Closed-walk bounds for the Γ-matrix Kitaev model on the bilayer square-octagon lattice, K = (1, 1, 1)

Spins 3/2, each with five anticommuting Hermitian matrices Γ that square to 1, sit on the infinite bilayer square-octagon lattice. Its 2D cell has eight sites (A1 to A8), and A3(0,−1) is A3 shifted by (0,−1) cells. Each cell's 16 bonds form three symmetry classes:
class 1, K₁ = 1: A1–A2, A1–A4, A2–A3, A3–A4, A5–A6, A5–A7, A6–A8, A7–A8 (in a layer, making squares)
class 2, K₂ = 1: A1–A3(0,−1), A2–A4(−1,0), A5–A8(0,1), A6–A7(1,0) (in a layer, making dimers)
class 3, K₃ = 1: A1–A8, A2–A7, A3–A5, A4–A6 (rungs, making dimers)
A site uses a different Γ for each of its bonds in H = Σ K ΓᵢΓⱼ. Bound the ground-state energy per site, e, without assuming a flux sector.

Bounds are rounded outwards (lower ones down, upper ones up), and any percentage after “over” down. Gaps come from the printed bounds.

Kitaev's mapping turns H into free Majorana fermions with conserved bond signs uᵢⱼ = −uⱼᵢ = ±1. For the best signs, e = −⟨|ε|⟩/2, averaged over the eigenvalues ε of Mᵢⱼ = iKuᵢⱼ. Row sums show |ε| ≤ 4. The moments μₙ = ⟨εⁿ⟩ count closed walks, and odd loops cancel against their reverses. Let w₁, w₂, w₃, w₄, w₅, w₆, w₇ be the mean product of iu around these loops, from −1 (π flux) to 1:
w₁: A1–A2–A7–A8, four squares a cell
w₂: A1–A2–A3–A4, two squares a cell
w₃: A1–A8–A5(0,−1)–A3(0,−1), two squares a cell
w₄: A1–A2–A7–A8–A5(0,−1)–A3(0,−1), eight hexagons a cell
w₅: A1–A4–A3–A2–A7–A8, eight hexagons a cell
w₆: A1–A2–A7–A8–A6–A4, four hexagons a cell
w₇: A1–A2–A3–A5–A6–A8, four hexagons a cell
With ΣK² = 4 at A1,
  μ₂ = 4
  μ₄ = 28 + 4w₁ + 2w₂ + 2w₃
  μ₆ = 232 + 72w₁ + 36w₂ + 36w₃ + 12w₄ + 12w₅ + 6w₆ + 6w₇
  μ₈ = 2100 + 1008w₁ + 504w₂ + 504w₃ + 304w₄ + 304w₅ + 152w₆ + 144w₇ + 136v
where −1 ≤ v ≤ 1 averages the 60 further loops a cell that 8 steps can trace.

Cauchy–Schwarz gives e ≥ −√μ₂/2 ≥ −1.0000. An even polynomial that touches t = |ε| from above at 2 and 3 uses more:
  1116 + 583t² − 32t⁴ + t⁶ − 1500t = (t − 2)²(t − 3)²(31 + 10t + t²) ≥ 0.
Averaging gives 1500⟨|ε|⟩ ≤ 2784 − 56w₁ − 28w₂ − 28w₃ + 12w₄ + 12w₅ + 6w₆ + 6w₇, which is at most 2932, at w₁ = −1, w₂ = −1, w₃ = −1, w₄ = 1, w₅ = 1, w₆ = 1 and w₇ = 1. So e ≥ −733/750 > −0.9774.

For a trial sector, take u = 1 along each bond as listed, but −1 on A5–A7, A1–A3(0,−1) and A3–A5, repeated in every cell. Then w₁ = −1, w₂ = −1, w₃ = −1, w₄ = 1, w₅ = 1, w₆ = 1 and w₇ = −1, and this sector has μ₄ = 20 and μ₆ = 112. Hölder's inequality gives e ≤ −√(μ₂³/μ₄)/2 ≤ −0.8944, and polynomials under |ε| of degree 8, 12 and 60 give −0.9590, −0.9639 and −0.9649. An uncertified band sum is −0.9649.

Any even polynomial above |ε| on [0, 4] bounds e from below once every loop is given its worst flux. A linear program picks one of each degree, and Sturm's theorem checks it. An entry keeps the bound of an earlier polynomial, of the same or a lower degree, where that is higher. The last two columns describe the uncertified optimum, and like the gap they use the loop relations.
degree | loop types | e ≥ | with loop relations | relative gap to −0.9649 | touches at t | w₁, w₂, w₃, w₄
2 | 0 | −1.0000 | −1.0000 | 3.6% | 2.0 | –
4 | 3 | −0.9857 | −0.9857 | 2.2% | 1.9, 4.0 | −1, −1, −1
6 | 7 | −0.9757 | −0.9660 | 0.11% | 1.4, 2.4 | −1, −1, −1, 1
8 | 17 | −0.9757 | −0.9657 | 0.083% | 1.4, 2.4, 4.0 | −1, −1, −1, 1
10 | 48 | −0.9757 | −0.9652 | 0.031% | 1.4, 2.3, 2.6 | −1.00, −1.00, −1.00, 1
12 | 184 | −0.9757 | −0.9651 | 0.021% | 1.3, 1.9, 2.5, 4.0 | −1, −1, −1, 1
Loops of types 1 and 5 merge into one of type 7, whose sign is their product. That relation requires −w₁ + w₅ + w₇ ≤ 1. Without the relations, the optimum at degree 6 has w₁ = −1, w₅ = 1 and w₇ = 1, which makes the left side 3.

The best lower bound is the table's entry for degree 12 with loop relations, from a separate polynomial that isn't printed. So −0.9651 ≤ e ≤ −0.9649. At degree 12 with the loop relations, w₁ ≥ −0.99 would force e ≥ −0.9648, so over 99% of those squares have π flux; and w₂ ≥ −0.97 would force e ≥ −0.9647, so over 98% of those squares have π flux; and w₃ ≥ −0.98 would force e ≥ −0.9647, so over 99% of those squares have π flux. Only w₁, w₂ and w₃ were tested in this way.